Order of two Bloch levels at k = (0, 1/2, 1/2) in a body-centred orthorhombic lattice with space group Immm

A particle in the infinite continuum has H = −∇² + V, with

V = 0.6 C₁ + 0.4 C₂ + 0.8 C₃
C₁ = cos x cos z
C₂ = cos 2z
C₃ = cos x cos y

The coordinates are the phases bᵢ·r of the conventional cell's reciprocal basis, so ∇² = ∂x² + 1.5∂y² + 0.5∂z², with energies in units of ħ²b₁²/2m. Reciprocal vectors G = (h, j, l) have integer entries with h + j + l even, and |G|² = h² + 1.5j² + 0.5l².

At Bloch vector k = (0, 1/2, 1/2), sector A is even under (x, y, z) → (−x, y, z) and (−x, −y, −z). Sector B is even under (−x, y, z), and odd under (−x, −y, −z). Bound their lowest levels, E_A and E_B, and Δ = E_B − E_A.

Bounds are rounded outwards (lower ones down, upper ones up). Percentages, and bounds on Δ for this V, come from the printed numbers.

Term by term V ≥ −(0.6×1 + 0.4×1 + 0.8×1) = −1.8, and subdividing the cell proves V ≥ v = −1.32.

Sector A has symmetrized waves of kinetic energy 0.5, 1.5, 1.5, …, of which eleven are needed.

function | kinetic energy t | mean square
f₁ = cos(y/2 + z/2) | 0.5 | 1/2
f₂ = cos x cos(y/2 − z/2) | 1.5 | 1/4
f₃ = cos(y/2 − 3z/2) | 1.5 | 1/2
f₄ = cos x cos(y/2 + 3z/2) | 2.5 | 1/4
f₅ = cos(3y/2 − z/2) | 3.5 | 1/2
f₆ = cos(y/2 + 5z/2) | 3.5 | 1/2
f₇ = cos 2x cos(y/2 + z/2) | 4.5 | 1/4
f₈ = cos x cos(3y/2 + z/2) | 4.5 | 1/4
f₉ = cos x cos(y/2 − 5z/2) | 4.5 | 1/4
f₁₀ = cos 2x cos(y/2 − 3z/2) | 5.5 | 1/4
f₁₁ = cos 2x cos(3y/2 − z/2) | 7.5 | 1/4

C₁f₁ = (1/2) f₂ + (1/2) f₄
C₂f₁ = (1/2) f₃ + (1/2) f₆
C₃f₁ = (1/2) f₂ + (1/2) f₈
Vf₁ = 0.7 f₂ + 0.2 f₃ + 0.3 f₄ + 0.2 f₆ + 0.4 f₈
C₁f₂ = (1/4) f₁ + (1/4) f₃ + (1/4) f₇ + (1/4) f₁₀
C₂f₂ = (1/2) f₄ + (1/2) f₉
C₃f₂ = (1/4) f₁ + (1/4) f₅ + (1/4) f₇ + (1/4) f₁₁
Vf₂ = 0.35 f₁ + 0.15 f₃ + 0.2 f₄ + 0.2 f₅ + 0.35 f₇ + 0.2 f₉ + 0.15 f₁₀ + 0.2 f₁₁

So f₁ has energy θ = 0.5, and squared couplings (after normalization) w₂ = 0.7²/2 = 0.245, w₃ = 0.2² = 0.04, w₄ = 0.3²/2 = 0.045, w₆ = 0.2² = 0.04 and w₈ = 0.4²/2 = 0.08. Orthogonal to f₁ and f₂, H ≥ t + v ≥ 1.5 − 1.32 = 0.18. So E = 0.063 is a lower bound if the Schur complement of H − E on f₁ and f₂ is nonnegative. Each other function lowers that by at most the product of its couplings over t + v − E, which leaves 1/2 × [[a, b], [b, c]], with
a = 0.437 − 0.04/0.117 − 0.045/1.117 − 0.04/2.117 − 0.08/3.117 ≥ 0.0102
c = 0.7185 − 0.0225/0.117 − 0.02/1.117 − 0.04/2.117 − 0.08125/3.117 − 0.01125/4.117 − 0.02/6.117 ≥ 0.4573
|b| = |0.35 − 0.03/0.117 − 0.03/1.117| ≤ 0.0668
As a > 0 and ac ≥ b², E_A ≥ 0.063. From above, f₁ + u f₂ has energy (0.5 + 0.7 u + 0.75 u²)/(1 + 0.5 u²), and u = −0.58 gives E_A ≤ 0.297.

Sector B starts at t = 0.5, 1.5, 1.5, …, of which nine are needed.

function | t | mean square
g₁ = sin(y/2 + z/2) | 0.5 | 1/2
g₂ = cos x sin(y/2 − z/2) | 1.5 | 1/4
g₃ = sin(y/2 − 3z/2) | 1.5 | 1/2
g₄ = cos x sin(y/2 + 3z/2) | 2.5 | 1/4
g₅ = sin(y/2 + 5z/2) | 3.5 | 1/2
g₆ = cos x sin(3y/2 + z/2) | 4.5 | 1/4
g₇ = cos x sin(y/2 − 5z/2) | 4.5 | 1/4
g₈ = cos x sin(3y/2 − 3z/2) | 5.5 | 1/4
g₉ = sin(y/2 − 7z/2) | 6.5 | 1/2

C₁g₁ = (1/2) g₂ + (1/2) g₄
C₂g₁ = (1/2) g₃ + (1/2) g₅
C₃g₁ = −(1/2) g₂ + (1/2) g₆
Vg₁ = −0.1 g₂ + 0.2 g₃ + 0.3 g₄ + 0.2 g₅ + 0.4 g₆
C₁g₃ = (1/2) g₂ + (1/2) g₇
C₂g₃ = (1/2) g₁ + (1/2) g₉
C₃g₃ = −(1/2) g₄ + (1/2) g₈
Vg₃ = 0.2 g₁ + 0.3 g₂ − 0.4 g₄ + 0.3 g₇ + 0.4 g₈ + 0.2 g₉

Here θ = 0.5, and w₂ = 0.1²/2 = 0.005, w₃ = 0.2² = 0.04, w₄ = 0.3²/2 = 0.045, w₅ = 0.2² = 0.04 and w₆ = 0.4²/2 = 0.08. Keeping g₁ and g₃, with E = 0.097 below 1.5 − 1.32:
a = 0.403 − 0.005/0.083 − 0.045/1.083 − 0.04/2.083 − 0.08/3.083 ≥ 0.256
c = 1.403 − 0.045/0.083 − 0.08/1.083 − 0.045/3.083 − 0.08/4.083 − 0.04/5.083 ≥ 0.7449
|b| = |0.2 + 0.015/0.083 + 0.06/1.083| ≤ 0.4362
As a > 0 and ac ≥ b², E_B ≥ 0.097. From above, g₁ + u g₃ has energy (0.5 + 0.4 u + 1.5 u²)/(1 + u²), and u = −0.19 gives E_B ≤ 0.462.

So far −0.2 ≤ Δ ≤ 0.399, which leaves the order open. Now let P project on a sector's n functions of least kinetic energy, listed above or not. Ritz's upper bound ignores the rest. Schur's lower bound keeps the couplings to them, but lowers V to −1.32 among them. Aronszajn's lowers W = V + 1.32 ≥ 0 to WP(PWP)⁻¹PW, and also bounds the second level, which Temple's inequality needs.

sector | n | Ritz (upper) | Schur | Aronszajn | Temple | (upper − best lower)/splitting | time
A | 1 | 0.50 | −0.25 | −0.10 | no bound | 442% | 4 ms
A | 3 | 0.288 | 0.219 | 0.224 | 0.084 | 47% | 4 ms
A | 10 | 0.2450 | 0.2424 | 0.2425 | 0.2318 | 1.8% | 5 ms
A | 22 | 0.243040 | 0.242963 | 0.242965 | 0.242306 | 0.055% | 6 ms
A | 50 | 0.24297230 | 0.24297184 | 0.24297184 | 0.24296456 | 0.00034% | 10 ms
B | 1 | 0.50 | 0.05 | 0.09 | no bound | 302% | 4 ms
B | 3 | 0.45 | 0.29 | 0.32 | 0.12 | 96% | 4 ms
B | 10 | 0.3815 | 0.3778 | 0.3780 | 0.3628 | 2.6% | 5 ms
B | 22 | 0.378640 | 0.378596 | 0.378597 | 0.378116 | 0.032% | 6 ms
B | 50 | 0.37860099 | 0.37860085 | 0.37860085 | 0.37859815 | 0.00010% | 10 ms

Hence 0.13562855 ≤ Δ ≤ 0.13562915, and A is lower. Among all the levels at this k (uncertified), E_A is band 1 and E_B is band 2.

First-order perturbation theory gives Δ = 0, missing the splitting. Second order gives 0.5 − 0.285/1 − 0.045/2 − 0.04/3 − 0.08/4 ≈ 0.159 for A, which is provably too low, by about 62% of |Δ|. For B it gives 0.5 − 0.045/1 − 0.045/2 − 0.04/3 − 0.08/4 ≈ 0.399, which is provably too high, by about 15% of |Δ|.

By Hellmann–Feynman, ⟨C⟩ is a level's slope in that term's amplitude. Every term has mean 0 in f₁ and g₁. The means in the converged states are uncertified, and the last column is proved.

term | mean in state A | in state B | Δ without the term
C₁ | −0.26 | −0.02 | [−0.000001, 0.000001]
C₂ | −0.12 | −0.29 | [0.210, 0.211]
C₃ | −0.30 | −0.16 | [−0.000001, 0.000001]